Extinction rate of a population with double branching

Each site of an infinite chain is empty (0) or holds a particle (1). Strings of adjacent sites change as follows:
1 → 0 at rate 1
010 → 111 at rate 2
Bound the gap α above the empty state: the supremum of the rates at which the mean particle number decays exponentially from every finite start.

Bounds are rounded outwards (lower ones down, upper ones up). The percentage width comes from the printed bounds.

Let [w] count the occurrences of a pattern w, with * for any site, and let a prime denote the expected rate of change. Empty sites can be eliminated, as in [10] = [1] − [11]. Then
[1]′ = 3[1] − 8[11] + 4[111]
[11]′ = 4[1] − 10[11] + 4[1*1] − 2[1*11] − 2[11*1] + 4[1111]
[111]′ = 2[1] − 4[11] + 4[1*1] − 5[111] − 4[11*11] + 4[11111]

Lower bounds. These equations need not close. It is enough to find a combination F, at least a multiple of the particle number, with F′ ≤ −γF in every finite configuration; then α ≥ γ.
- F = [1] has F′ = 3[1] − 8[11] + 4[111]. On the configurations 1, 11, 101, 111, 1001, 1011, 1101, 1111, −F′/F is −3.00, 1.00, −3.00, 1.00, −3.00, −0.33, −0.33, 1.00. In general −F′ + 3F = 4[11] + 4[011] ≥ 0, which does not show decay.
- F = 100[1] − 61[11] = 39[1] + 61[01] has F′ = 56[1] − 190[11] − 244[1*1] + 400[111] + 122[1*11] + 122[11*1] − 244[1111]. On the configurations 1, 11, 101, 111, 1001, 1011, 1101, 1111, −F′/F is −0.56, 0.56, 0.66, 0.31, −0.56, 0.60, 0.60, 0.16. In general −F′ + 0.57F = 0.23[1] + 0.77[01] + 34[011] + 122[101] + 122[0011] + 122[0101] ≥ 0, which does not show decay.
- F = 100[1] − 93[11] + 30[111] = 37[1] + 33[01] + 30[010] has F′ = −12[1] + 10[11] − 252[1*1] + 250[111] + 186[1*11] + 186[11*1] − 372[1111] − 120[11*11] + 120[11111]. On the configurations 1, 11, 101, 111, 1001, 1011, 1101, 1111, −F′/F is 0.12, 0.13, 1.38, 0.13, 0.12, 0.44, 0.44, 0.12. In general −F′ − 0.1F = 0.3[1] + 1.7[01] + [101] + [0011] + 66[0101] + 65[1010] + 120[01010] ≥ 0, so α ≥ 0.1.

Upper bounds. Ending the process once its particles span more than 3 sites only speeds the decay. The shapes 1, 11, 101, 111 then have the generator G = [[−3,0,0,2], [2,−2,0,0], [2,0,−6,0], [0,2,1,−3]]. The vector f = (25, 34, 9, 31) has −Gf = (13, 18, 4, 16) ≤ 0.530f, so α ≤ 0.530. Widths 2, 4, 6, 9, 12 with f optimized give 2.00, 0.350, 0.277, 0.2523, 0.2479 (the last in 3 s).

An F with F′ ≥ −γF likewise gives α ≤ γ. Linear programs over the patterns up to each length, verified in integers, give:
length | α ≥ | α ≤ | seconds
1 | fails (≈ −3.0) | 1.00 | 0.2
2 | fails (≈ −0.56) | 0.700 | 0.2
3 | 0.124 | 0.480 | 0.2
4 | 0.214 | 0.374 | 0.2
5 | 0.2388 | 0.308 | 0.3
6 | 0.2446 | 0.277 | 0.6
8 | 0.2466 | 0.2551 | 10

So 0.2466 ≤ α ≤ 0.2479, a width of 0.52% of the upper bound. Of the lengths tried, 3 is the first to prove exponential extinction.